Three-index conditions on a few orbitals: PCO with C–O at 2.3 Å, (9e, 8o)

The model geometry is linear, with these bond lengths in Å: C–O 1.16; C–P 1.66. From there C–O is set to 2.3 Å, the pieces moving rigidly. H is the Coulomb Hamiltonian of 9 electrons in the 8 natural orbitals of a ²B₂ CASSCF/cc-pVDZ solution, with 10 inner orbitals (8 a₁, 1 b₁, 1 b₂) kept full. This finite model is defined by its integrals in double precision, and its lower bounds say nothing about the continuum.

Orbitals (C2v labels; main atomic weights):
1 (b₁): O 2pπ
2 (b₁): π(C–P); P 3p 52%, C 2p 47%
3 (b₂): π(C–P); P 3p 51%, C 2p 48%
4 (a₁): σ(C–O); O 2p 54%, C 2p 31%
5 (b₂): O 2pπ
6 (a₁): σ*(C–O); O 2p 46%, C 2p 33%
7 (b₂), 8 (b₁): π*(C–P); C 2p 52%, P 3p 48%

The determinant Φ with occupations |22221000⟩ and unpaired spins up lies at −453.1109 hartree. E is H's lowest doublet eigenvalue, in millihartree (mEh) from there, and −E will be called the correlation energy. On which orbitals must T1 and T2′ be imposed to mend the DQG lower bound?

Energy bounds are rounded outwards (lower ones down, upper ones up). The gaps and percentages that follow come from the printed numbers.

⟨H⟩ is linear in the one- and two-electron density matrices (the moments), so its minimum under conditions that every state obeys is a lower bound, here certified in interval arithmetic. The minimizing moments are called the optimum. With annihilators a, occupations n = a†a and their total N, ⟨B†B⟩ ≥ 0 for any linear combination B of monomials aa (D), a†a† (Q) or a†a (G). For aaa (T1) or a†aa (T2), the three-electron terms cancel in ⟨B†B + BB†⟩ ≥ 0. T2′ is ⟨B†B + CC†⟩ ≥ 0, where C is of type a†aa and B adds single annihilators to it. With S_z = S = 1/2, the sum rules are ⟨X(N↑ − 5)⟩ = ⟨X(N↓ − 4)⟩ = ⟨XS₊⟩ = 0 for X = 1 or a†a.

Full CI (602 ²B₂ functions) gives a state Ψ with the leading weights |22221000⟩ 0.609, |22201200⟩ 0.154, |22211100⟩ 0.084, |20221002⟩ 0.025, |22021020⟩ 0.025, |21121011⟩ 0.023 and occupations 1.999, 1.861, 1.859, 1.514, 1.000, 0.487, 0.140, 0.140. Another doublet lies only about 4.4 mEh higher, so an optimum may resemble a mixture of states more than Ψ. Ψ proves E ≤ −219.14 and is numerically exact, so a lower bound's gap to that is its own slack. DQG gives E ≥ −237.90 in 0.7 s, a gap of 18.76 mEh, or 8.6% of the correlation energy.

Restricted to k orbitals, T1 and T2′ are matrices with one row for each operator, or C(2k,3) + 2k C(2k,2) + 2k rows. The DQG optimum, with (uncertified) occupations 1.883, 1.803, 1.802, 1.574, 1.091, 0.528, 0.159, 0.160, violates them by over 10⁻⁵ on 6 of the 28 pairs, 31 of the 56 triples and 62 of the 70 quadruples of orbitals. An eigenvalue is the least value of a condition's mean square over B with coefficients of norm 1. Each line below adds the conditions on one of the most violated sets to DQG, or on all sets of a size at once, as separate matrices.
orbitals | rows | lowest eigenvalue | E ≥ | DQG gap closed
{4,6} | 32 | −0.023 | −237.51 | 2.1%
{3,7} | 32 | −0.013 | −237.64 | 1.4%
{4,5,6} | 116 | −0.030 | −237.15 | 4.0%
{1,4,6} | 116 | −0.026 | −237.44 | 2.5%
{4,6,7} | 116 | −0.025 | −237.14 | 4.1%
{2,4,6,8} | 288 | −0.042 | −235.28 | 14%
{3,4,6,7} | 288 | −0.037 | −234.93 | 16%
{4,5,6,7} | 288 | −0.032 | −236.73 | 6.2%
{1,4,5,6} | 288 | −0.032 | −236.92 | 5.2%
all pairs | 896 | – | −237.06 | 4.5%
all triples | 6496 | – | −235.32 | 14%

Now grow the best of those quadruples, 3 [π(C–P)], 4 [σ(C–O)], 6 [σ*(C–O)] and 7 [π*(C–P)], by adding each time the orbital that exposes the lowest eigenvalue. The DQG optimum violates T1 on the set. For B = a₆↓a₆↑a₄↓ (braces are anticommutators), {B†, B} = n₄↓n₆↑n₆↓ + (1−n₄↓)(1−n₆↑)(1−n₆↓) = 1 − n₄↓ − n₆↑ − n₆↓ + n₄↓n₆↑ + n₄↓n₆↓ + n₆↑n₆↓ has the rounded mean 0.000 in Ψ, but −0.022 in that optimum.
The DQG optimum violates T2′ on the set. For B = a†₆↓a₇↑a₃↑, {B†, B} = n₃↑(1−n₆↓)n₇↑ + (1−n₃↑)n₆↓(1−n₇↑) = n₆↓ − n₃↑n₆↓ + n₃↑n₇↑ − n₆↓n₇↑ has the mean 0.006 in Ψ, but −0.011 in that optimum. With 288 rows on {3,4,6,7} (0.9 s), E ≥ −234.93: 16% of the DQG gap is closed.

Adding orbital 1, 2, 5 or 8 would expose an eigenvalue of −0.0056, −0.016, −0.042 or −0.024, so 5 [O 2pπ] is next. The previous optimum violates T1 on the enlarged set. For B = a₇↓a₅↓a₃↓, {B†, B} = n₃↓n₅↓n₇↓ + (1−n₃↓)(1−n₅↓)(1−n₇↓) = 1 − n₃↓ − n₅↓ − n₇↓ + n₃↓n₅↓ + n₃↓n₇↓ + n₅↓n₇↓ has the mean 0.007 in Ψ, but −0.005 in that optimum.
The previous optimum violates T2′ on the enlarged set. For B = a†₅↑a₆↓a₄↓, {B†, B} = n₄↓(1−n₅↑)n₆↓ + (1−n₄↓)n₅↑(1−n₆↓) = n₅↑ − n₄↓n₅↑ + n₄↓n₆↓ − n₅↑n₆↓ has the mean 0.017 in Ψ, but −0.008 in that optimum. With 580 rows on {3,4,5,6,7} (1.2 s), E ≥ −233.52: 23% of the DQG gap is closed.

Adding orbital 1, 2 or 8 would expose an eigenvalue of −0.012, −0.017 or −0.020, so 8 [π*(C–P)] is next. The previous optimum violates T1 on the enlarged set. Take B₁ = a₈↑a₆↓a₆↑ and B₂ = a₈↑a₆↑a₄↓.
rounded mean of | Ψ | optimum
{B₁†, B₁} = n₆↑n₆↓n₈↑ + (1−n₆↑)(1−n₆↓)(1−n₈↑) = 1 − n₆↑ − n₆↓ − n₈↑ + n₆↑n₆↓ + n₆↑n₈↑ + n₆↓n₈↑ | 0.659 | 0.646
{B₂†, B₂} = n₄↓n₆↑n₈↑ + (1−n₄↓)(1−n₆↑)(1−n₈↑) | 0.022 | 0.004
{B₁†, B₂} = −[n₆↑n₈↑ − (1−n₆↑)(1−n₈↑)]a†₆↓a₄↓ = (1 − n₆↑ − n₈↑)a†₆↓a₄↓ | 0.097 | 0.104
In the last column the cross term's size exceeds the Cauchy–Schwarz limit √(0.646×0.004) = 0.051. For B = B₁ − 5B₂, ⟨B†B + BB†⟩ = 0.646 + 25×0.004 − 10×0.104 = −0.294, against 0.239 in Ψ.
The previous optimum violates T2′ on the enlarged set. Take B₁ = a†₈↑a₇↑a₃↑ and B₂ = a†₈↓a₇↑a₃↓.
rounded mean of | Ψ | optimum
{B₁†, B₁} = n₃↑n₇↑(1−n₈↑) + (1−n₃↑)(1−n₇↑)n₈↑ = n₈↑ + n₃↑n₇↑ − n₃↑n₈↑ − n₇↑n₈↑ | 0.014 | 0.006
{B₂†, B₂} = n₃↓n₇↑(1−n₈↓) + (1−n₃↓)(1−n₇↑)n₈↓ | 0.009 | 0.002
{B₁†, B₂} = −[n₇↑ + (1−n₇↑)]a†₃↑a†₈↓a₈↑a₃↓ = −a†₃↑a†₈↓a₈↑a₃↓ | −0.005 | −0.010
In the last column the cross term's size exceeds the Cauchy–Schwarz limit √(0.006×0.002) = 0.003. For B = B₁ + B₂, ⟨B†B + BB†⟩ = 0.006 + 0.002 − 2×0.010 = −0.012, against 0.013 in Ψ. With 1,024 rows on {3,4,5,6,7,8} (1.6 s), E ≥ −232.20: 30% of the DQG gap is closed.

Adding orbital 1 or 2 would expose an eigenvalue of −0.028 or −0.042, so 2 [π(C–P)] is next. With 1,652 rows on {2,3,4,5,6,7,8} (3.4 s), E ≥ −225.23: 68% of the DQG gap is closed.

Orbital 1 [O 2pπ] comes last. With 2,496 rows on {1,2,3,4,5,6,7,8} (8.3 s), E ≥ −221.44: 88% of the DQG gap is closed, and 2.30 mEh (1.0% of the correlation energy) is left.

So 7 of the 8 orbitals, with 66% of the rows, bring 77% of what all 8 gain.